Covering a molecule with small reduced density matrices: 6 electrons in 9 orbitals of the molecule C#[C][Na]

The molecule C₂HNa (SMILES C#[C][Na], with its heavy atoms numbered from the left). It lies along z. Bond lengths in Å: C1–C2 1.21; C2–Na 2.15. We keep 6 electrons in 9 localized RHF/cc-pVDZ orbitals, and freeze the other 18. Filled in the mean field: 1 = σ(C2–Na), 2 = πx(C1–C2), 3 = πy(C1–C2). Empty: 4 = sp(Na), 5 = px(Na), 6 = py(Na), 7 = σ*(C2–Na), 8 = πx*(C1–C2), 9 = πy*(C1–C2).

H = Σ h_pq E_pq + ½ Σ (pq|rs)(E_pq E_rs − δ_qr E_ps), where E_pq = a_p†a_q + b_p†b_q, and a and b annihilate up and down electrons. Our bounds are for this finite model, defined by these rounded integrals, with h_pq = h_qp, (pq|rs) = (qp|rs) = (rs|pq) and all others zero. Repulsion integrals under 6 were replaced by their mean field. All energies are in millihartree.
h11 = −2422, h22 = −2299, h33 = −2299, h44 = −768, h55 = −868, h66 = −868, h77 = −1256, h88 = −2067, h99 = −2067, h14 = 88, h17 = −367, h25 = 166, h28 = 183, h36 = 166, h39 = 183, h47 = 63, h58 = 4, h69 = 4
(11|11) = 581, (11|22) = 369, (11|33) = 369, (11|44) = 151, (11|55) = 177, (11|66) = 177, (11|77) = 302, (11|88) = 429, (11|99) = 429, (22|22) = 458, (22|33) = 420, (22|44) = 120, (22|55) = 148, (22|66) = 145, (22|77) = 227, (22|88) = 471, (22|99) = 438, (33|33) = 458, (33|44) = 120, (33|55) = 145, (33|66) = 148, (33|77) = 227, (33|88) = 438, (33|99) = 471, (44|44) = 219, (44|55) = 161, (44|66) = 161, (44|77) = 147, (44|88) = 123, (44|99) = 123, (55|55) = 170, (55|66) = 150, (55|77) = 164, (55|88) = 152, (55|99) = 149, (66|66) = 170, (66|77) = 164, (66|88) = 149, (66|99) = 152, (77|77) = 216, (77|88) = 245, (77|99) = 245, (88|88) = 519, (88|99) = 478, (99|99) = 519
(12|12) = 25, (13|13) = 25, (17|17) = 56, (18|18) = 49, (19|19) = 49, (23|23) = 19, (25|25) = 7, (27|27) = 6, (28|28) = 128, (29|29) = 13, (36|36) = 7, (37|37) = 6, (38|38) = 13, (39|39) = 128, (45|45) = 20, (46|46) = 20, (47|47) = 7, (56|56) = 10, (57|57) = 25, (67|67) = 25, (78|78) = 8, (79|79) = 8, (89|89) = 21
(11|14) = −22, (11|17) = 122, (11|25) = −24, (11|28) = −116, (11|36) = −24, (11|39) = −116, (11|47) = −16, (11|58) = 14, (11|69) = 14, (22|14) = −17, (22|17) = 61, (22|25) = −42, (22|28) = 7, (22|36) = −38, (22|39) = 6, (33|14) = −17, (33|17) = 61, (33|25) = −38, (33|28) = 6, (33|36) = −42, (33|39) = 7, (44|14) = 8, (44|28) = −14, (44|39) = −14, (44|47) = −15, (55|28) = −17, (55|39) = −16, (55|47) = −15, (66|28) = −16, (66|39) = −17, (66|47) = −15, (77|14) = −6, (77|17) = 33, (77|25) = −6, (77|28) = −44, (77|36) = −6, (77|39) = −44, (77|47) = −13, (88|14) = −19, (88|17) = 86, (88|25) = −46, (88|28) = −13, (88|36) = −41, (88|39) = −10, (99|14) = −19, (99|17) = 86, (99|25) = −41, (99|28) = −10, (99|36) = −46, (99|39) = −13
(12|18) = −32, (12|57) = −10, (12|78) = −10, (13|19) = −32, (13|67) = −10, (13|79) = −10, (14|17) = −7, (15|57) = −7, (16|67) = −7, (17|25) = −11, (17|28) = −37, (17|36) = −11, (17|39) = −37, (17|58) = 8, (17|69) = 8, (18|27) = −6, (18|57) = 12, (18|78) = 16, (19|37) = −6, (19|67) = 12, (19|79) = 16, (23|89) = 17, (25|36) = 6, (27|57) = 6, (28|39) = 102, (28|47) = 6, (28|58) = −21, (28|69) = −17, (29|38) = 13, (37|67) = 6, (39|47) = 6, (39|58) = −17, (39|69) = −21, (45|57) = −13, (46|67) = −13

We want to raise a lower bound on the energy E of the lowest singlet by treating small clusters of orbitals exactly. Which clusters should they be, and how much does it matter that they agree where they overlap? The variational 2-RDM (two-electron reduced density matrix) lower bound, or bootstrap, is a semidefinite program. Its unknowns are the one- and two-body moments (expectation values), and it minimizes ⟨H⟩ under conditions that the true state meets. The moments that it finds, the minimizer, need not be those of any state. They can be taken real, and averaged over spin rotations and the changes of orbitals' signs that leave H unchanged. We start with the sum rules ⟨N⟩ = 6, ⟨E_pq N⟩ = 6⟨E_pq⟩ and ⟨S²⟩ = 0, and with ⟨O†O⟩ ≥ 0 for every O that removes two electrons (the P condition), adds two (Q) or moves one (G). At each step we try several further conditions, and keep the cheapest that gains at least half as much as the best.

For orbital 1, say, α1 = a1†a1, β1 = b1†b1, α1′ = 1 − α1, n1 = E11, m1 = 2 − n1, S1 is its spin, and z1, s1 and d1 project on zero, single and double occupation. A configuration lists the number of electrons in each orbital. The upper bound comes from a truncated configuration-interaction (CI) trial state, here multireference CISD (up to two electrons moved from 222000000 or 211000011), at −8123.595. Its main configurations, with their weights rounded down, are 222000000 93.4%, 211000011 1.9%, 202000020 1.3%, 220000002 1.3%, 022000200 0.32%, 112000110 0.30%. We build several such states with the help of full CI, which is affordable here, and pick one with a small error. Full CI also guides the search, by showing how much is left to gain. Numbers are computed in floating point unless they are called proved. Proved bounds are rounded outwards. Unproved energies and gains can be off by 1 in their last digit, as we round them so that they add up. Working uses the printed numbers, an expectation value given without working uses the unrounded moments, and a 0 may be a small number rounded.

Step 1. P, Q and G give −8132.960, which leaves a gap of 9.365. We show a few of the moments, rounded, in units of 10⁻⁴. We mostly pick ones that differ a lot from the trial state's, or that a test below depends on.
moment | meaning | trial state | minimizer
d8 | πx*(C1–C2) doubly occupied | 165 | 219
m1m2 | holes in σ(C2–Na) times holes in πx(C1–C2) | 51 | 489
m1m3 | holes in σ(C2–Na) times holes in πy(C1–C2) | 51 | 489
m1n8 | holes in σ(C2–Na) times electrons in πx*(C1–C2) | 100 | 514
S3·S8 | spin correlation of πy(C1–C2) and πx*(C1–C2) | 41 | 84
E81² | a pair from σ(C2–Na) to πx*(C1–C2) | −704 | −1409
E82E93 | electrons from πx(C1–C2) to πx*(C1–C2) and from πy(C1–C2) to πy*(C1–C2) | −2687 | −3035
Against the trial state, the minimizer changes the terms of H that move no electrons by +14.71. Among the others, it saves most on moving two electrons from πx(C1–C2) and πy(C1–C2) to πx*(C1–C2) and πy*(C1–C2) (−7.31), then a pair from σ(C2–Na) to πx*(C1–C2) (−3.46), then a pair from σ(C2–Na) to πy*(C1–C2) (−3.46).
With K = n4 + n5 + n6 + n7 + n8 + n9 electrons excited, ⟨K(K − 1)⟩/⟨K⟩ would be 1 for double excitations alone. It is 1.09 in the trial state and 2.15 in the minimizer, whose excitations come in larger bunches.

Erdahl's T1 condition is ⟨O†O + OO†⟩ ≥ 0 for any sum O of products of three annihilators. The three-body terms cancel. T2 is like T1, but for products of a creator followed by two annihilators. The negative eigenvalues of the whole T1 matrix, over spin orbitals, add up to −2770 in those units, with most weight on products of the orbitals 189 (11%), 238 (6%), 239 (6%) and 178 (4%). Those of T2 add up to −16581, led by 1†23 (3%), 2†19 (3%), 3†18 (3%) and 2†18 (2%).

To find the numbered tests, we scan thousands of simple inequalities at the minimizer, and pick a few that it breaks, favouring short ones with a large estimated gain.

(1) The spin of πy(C1–C2) can couple to πx*(C1–C2) only while that holds one electron, and S3·S8 is −¾ in a singlet and ¼ in a triplet. So S3·S8 ≤ ¼ s8.
⟨¼ s8 − S3·S8⟩ = ¼(206) − 84 = −32.5, which is impossible. The trial state gives 17.3.

(2) W = S2·S8 − S3·S8 vanishes unless πx*(C1–C2) has an unpaired electron. If only orbital 2 has one too, W ≥ −¾, and if only 3 has, W ≥ −¼. If both have, W is 0 in the quartet and ±½√3 in the doublets. So, rounding down, W ≥ −⅞ s8.
⟨⅞ s8 + S2·S8 − S3·S8⟩ = ⅞(206) + (−153) − 84 ≈ −57, which is impossible. The trial state gives 15.9.

We can ask that a few orbitals have a positive reduced density matrix, with only the electron numbers and spins that the other orbitals can complete. Its higher moments are new unknowns, shared with any other condition on those orbitals.
A condition's cost is its number of Lagrange multipliers: one for an equation or inequality, and r(r + 1)/2 for each spin block with r rows, which makes 10044 for P, Q and G. Its least eigenvalue is that of its matrix at the current minimizer, in the moments' units, with a row for each distinct product of operators. Its gain is the rise in the bound when we add it and solve again. A density matrix has a row for each allowed state. Higher moments are chosen to make the least eigenvalue as large as possible, even where kept conditions share them.
We rank the small sets of orbitals by an estimate of their gain, and try the leading ones and a few others. Once we have kept two sets of four orbitals, we rank only sets of three, and try a set of four only if a test points to it or it was a runner-up in the last step.
condition | cost | least eigenvalue | gain
density matrix of {3,8} | 15 | −16 | 0.070
density matrix of {1,2,7} | 105 | −5.0 | 0.305
density matrix of {1,2,8} | 105 | −5.9 | 0.969
density matrix of {1,3,9} | 105 | −5.9 | 0.969
density matrix of {2,3,8} | 105 | −4.4 | 0.140
density matrix of {6,7,8} | 105 | 0.07 | 0.000
density matrix of {1,2,7,8} | 902 | −2.8 | 1.948
density matrix of {1,7,8,9} | 902 | −1.9 | 1.349
We keep the density matrix of {1,2,7,8}, and the gap falls to 7.417.

T2′ extends T2 by letting each of its two squares add its own single annihilators, on any of the same orbitals, to O. Braces limit O to some orbitals. Doublet or quartet limits O to that spin. An independent density matrix keeps its higher moments to itself, which matters only if it has two or more orbitals in common with another. Three-positivity is ⟨O†O⟩ ≥ 0 for every O with terms of degree one and three, with the three-body moments as new unknowns.
How much of that density matrix was needed? Each of these follows from it, and is tried in its place.
condition | cost | least eigenvalue | gain | part of its gain
T1 on {1,2,7,8} | 220 | −74 | 0.748 | 38%
quartet T2 on {1,2,7,8} | 300 | −63 | 0.777 | 40%
density matrices of {1,2,7}, {1,2,8}, {1,7,8} and {2,7,8} | 420 | −6.2 | 1.213 | 62%
independent density matrices of {1,2,7}, {1,2,8}, {1,7,8} and {2,7,8} | 420 | – | 1.152 | 59%
T2′ on {1,2,7,8} | 2928 | −132 | 1.535 | 79%
T1 on {1,2,7,8} plus T2′ on {1,2,7,8} | 3148 | – | 1.535 | 79%
three-positivity on {1,2,7,8} | 5732 | −86 | 1.822 | 94%

Step 2.
moment | meaning | trial state | minimizer
d9 | πy*(C1–C2) doubly occupied | 165 | 217
m1m3 | holes in σ(C2–Na) times holes in πy(C1–C2) | 51 | 446
m1n9 | holes in σ(C2–Na) times electrons in πy*(C1–C2) | 100 | 497
S2·S9 | spin correlation of πx(C1–C2) and πy*(C1–C2) | 41 | 80
E82E93 | electrons from πx(C1–C2) to πx*(C1–C2) and from πy(C1–C2) to πy*(C1–C2) | −2687 | −2955
⟨K(K − 1)⟩/⟨K⟩ is 1.82, against 1.09 in the trial state.

(3) The spin of πx(C1–C2) can couple to πy*(C1–C2) only while that holds one electron. So S2·S9 ≤ ¼ s9.
⟨¼ s9 − S2·S9⟩ = ¼(193) − 80 ≈ −32, which is impossible. The trial state gives 17.3.

(4) The spin of πy*(C1–C2) can't pair fully with πy(C1–C2) and πx*(C1–C2) at once. They have spin j ≤ 1, and its product with a spin ½ is at least −(j + 1)/2. So S9·(S3 + S8) ≥ −s9.
⟨s9 + S3·S9 + S8·S9⟩ = 193 + (−150) + (−86) = −43, which is impossible. The trial state gives 25.6.

condition | cost | least eigenvalue | gain if independent | gain
density matrix of {2,9} | 15 | −16 | – | 0.119
density matrix of {1,2,9} | 105 | −4.7 | 0.367 | 0.447
density matrix of {1,3,9} | 105 | −5.3 | – | 0.956
density matrix of {3,7,9} | 105 | −4.2 | – | 0.402
density matrix of {3,8,9} | 105 | −2.4 | – | 0.371
density matrix of {4,6,8} | 105 | 0 | – | 0.000
density matrix of {1,3,7,9} | 902 | −2.7 | 1.895 | 1.895
density matrix of {1,3,8,9} | 902 | −1.8 | 1.817 | 1.849
We keep the density matrix of {1,3,9}, and the gap falls to 6.461.

Step 3.
moment | meaning | trial state | minimizer
d8 | πx*(C1–C2) doubly occupied | 165 | 197
m1m3 | holes in σ(C2–Na) times holes in πy(C1–C2) | 51 | 340
m1n9 | holes in σ(C2–Na) times electrons in πy*(C1–C2) | 100 | 364
S3·S8 | spin correlation of πy(C1–C2) and πx*(C1–C2) | 41 | 87
E82E93 | electrons from πx(C1–C2) to πx*(C1–C2) and from πy(C1–C2) to πy*(C1–C2) | −2687 | −2926
⟨K(K − 1)⟩/⟨K⟩ is 1.65, against 1.09 in the trial state.

The negative eigenvalues of T1 add up to −1221, led by 389 (9%), 238 (8%), 239 (6%) and 139 (4%). Those of T2 add up to −8087, led by 3†19 (3%), 3†17 (3%), 9†39 (3%) and 3†39 (2%).

(5) This tests the spins and occupations of πx(C1–C2), πy(C1–C2) and πx*(C1–C2) with the T2 operators u = b8†a2a8, v = b1†a1a2 and w = b3†a2a3, writing (u,v) for ⟨u†v + vu†⟩.
(u,u) = ⟨α2α8β8′ + α2′α8′β8⟩ = ⟨½ n8 − d8 + ⅔ S2·S8⟩ = ½(642) − 197 + ⅔(−162) = 16
(v,v) = ⟨α1β1′α2 + α1′β1α2′⟩ = ⟨½ m1 − z1 + ⅔ S1·S2⟩ = ½(378) − 128 + ⅔(−24) = 45
(w,w) = ⟨α2α3β3′ + α2′α3′β3⟩ = ⟨½ m3 − z3 + ⅔ S2·S3⟩ = ½(654) − 195 + ⅔(−97) ≈ 67
(u,v) = ⟨a1†b8†b1a8⟩ = ⟨−⅔ S1·S8⟩ = −⅔(18) = −12
(u,w) = ⟨−a3†b8†b3a8⟩ = ⟨⅔ S3·S8⟩ = ⅔(87) = 58
(v,w) = ⟨a1†b3†b1a3⟩ = ⟨−⅔ S1·S3⟩ = −⅔(−23) ≈ 15.3
For O = 2u + v − w, (O,O) = 4(16) + 45 + 67 + 4(−12) − 4(58) − 2(15.3) ≈ −135, which is impossible. The trial state gives 44.

condition | cost | least eigenvalue | gain if independent | gain
density matrix of {2,3,8} | 105 | −3.8 | 0.177 | 0.231
density matrix of {2,3,9} | 105 | −3.0 | 0.132 | 0.235
density matrix of {2,4,8} | 105 | 0.01 | 0.000 | 0.000
density matrix of {3,6,8} | 105 | −4.0 | – | 0.123
density matrix of {1,2,3,8} | 902 | −1.1 | 0.613 | 0.703
density matrix of {1,3,7,9} | 902 | −1.6 | 0.939 | 0.939
density matrix of {1,3,8,9} | 902 | −1.1 | 0.861 | 0.893
density matrix of {2,3,8,9} | 902 | −1.2 | 0.847 | 1.076
We keep the density matrix of {2,3,8,9}, and the gap falls to 5.385.

Step 4.
moment | meaning | trial state | minimizer
m1 | holes in σ(C2–Na) | 233 | 357
m1m3 | holes in σ(C2–Na) times holes in πy(C1–C2) | 51 | 274
m1n9 | holes in σ(C2–Na) times electrons in πy*(C1–C2) | 100 | 296
E93² | a pair from πy(C1–C2) to πy*(C1–C2) | −2352 | −2515
E82E93 | electrons from πx(C1–C2) to πx*(C1–C2) and from πy(C1–C2) to πy*(C1–C2) | −2687 | −2895
Against the trial state, the minimizer changes the terms of H that move no electrons by +10.92. Among the others, it saves most on moving two electrons from πx(C1–C2) and πy(C1–C2) to πx*(C1–C2) and πy*(C1–C2) (−4.24), then a pair from πy(C1–C2) to πy*(C1–C2) (−2.08), then an electron from σ(C2–Na) to σ*(C2–Na) (−1.94).
⟨K(K − 1)⟩/⟨K⟩ is 1.46, against 1.09 in the trial state.

condition | cost | least eigenvalue | gain if independent | gain
density matrix of {1,3,7} | 105 | −0.77 | 0.016 | 0.062
density matrix of {2,5,9} | 105 | −0.74 | 0.007 | 0.010
density matrix of {3,6,8} | 105 | −1.2 | 0.010 | 0.016
density matrix of {1,3,7,9} | 902 | −1.2 | 0.663 | 0.700
density matrix of {1,3,8,9} | 902 | −0.32 | 0.370 | 0.547
We keep the density matrix of {1,3,7,9}, and the gap falls to 4.685.

Step 5.
moment | meaning | trial state | minimizer
m1 | holes in σ(C2–Na) | 233 | 342
n7 | electrons in σ*(C2–Na) | 169 | 249
m1m2 | holes in σ(C2–Na) times holes in πx(C1–C2) | 51 | 171
E82² | a pair from πx(C1–C2) to πx*(C1–C2) | −2352 | −2491
E82E93 | electrons from πx(C1–C2) to πx*(C1–C2) and from πy(C1–C2) to πy*(C1–C2) | −2687 | −2869
⟨K(K − 1)⟩/⟨K⟩ is 1.35, against 1.09 in the trial state.

The negative eigenvalues of T1 add up to −305, led by 228 (6%), 339 (6%), 117 (6%) and 238 (6%). Those of T2 add up to −2699, led by 8†28 (3%), 9†39 (3%), 8†89 (2%) and 9†89 (2%).

condition | cost | least eigenvalue | gain if independent | gain
density matrix of {1,2,3} | 105 | 2.2 | 0.000 | 0.000
density matrix of {1,8,9} | 105 | 0.78 | 0.000 | 0.000
density matrix of {2,5,8} | 105 | −0.07 | 0.006 | 0.017
density matrix of {3,6,9} | 105 | −0.07 | 0.006 | 0.017
density matrix of {1,3,8,9} | 902 | −0.19 | 0.182 | 0.443
We keep the density matrix of {1,3,8,9}, and the gap falls to 4.242.

These five additions cost 3713. Leaving out each addition in turn would lose 1.045, 0.000, 0.646, 0.596 and 0.443. So the density matrix of {1,3,9} could now be dropped. For comparison, P, Q and G would leave 4.376 with all of T1 at a cost of 32490, or 1.601 with all of T2′ at a cost of 332028.

For the conditions that we kept, the Lagrange multipliers write H as a constant plus terms with nonnegative expectation values (a sum-of-squares certificate, too long to print). Rounding them and the trial state, checking in exact arithmetic and rounding the result outwards proves −8127.837 ≤ E ≤ −8123.594.
Evaluating the certificate in the trial state shows where the remaining gap is, rounded so as to add up: 0.620 in P, 0.202 in Q, 2.187 in G, 0.329 in the density matrix of {1,2,7,8}, 0.001 in the density matrix of {1,3,9}, 0.416 in the density matrix of {2,3,8,9}, 0.275 in the density matrix of {1,3,7,9} and 0.212 in the density matrix of {1,3,8,9}. Full CI gives −8124.618, so 1.023 of the gap is the trial state's own error.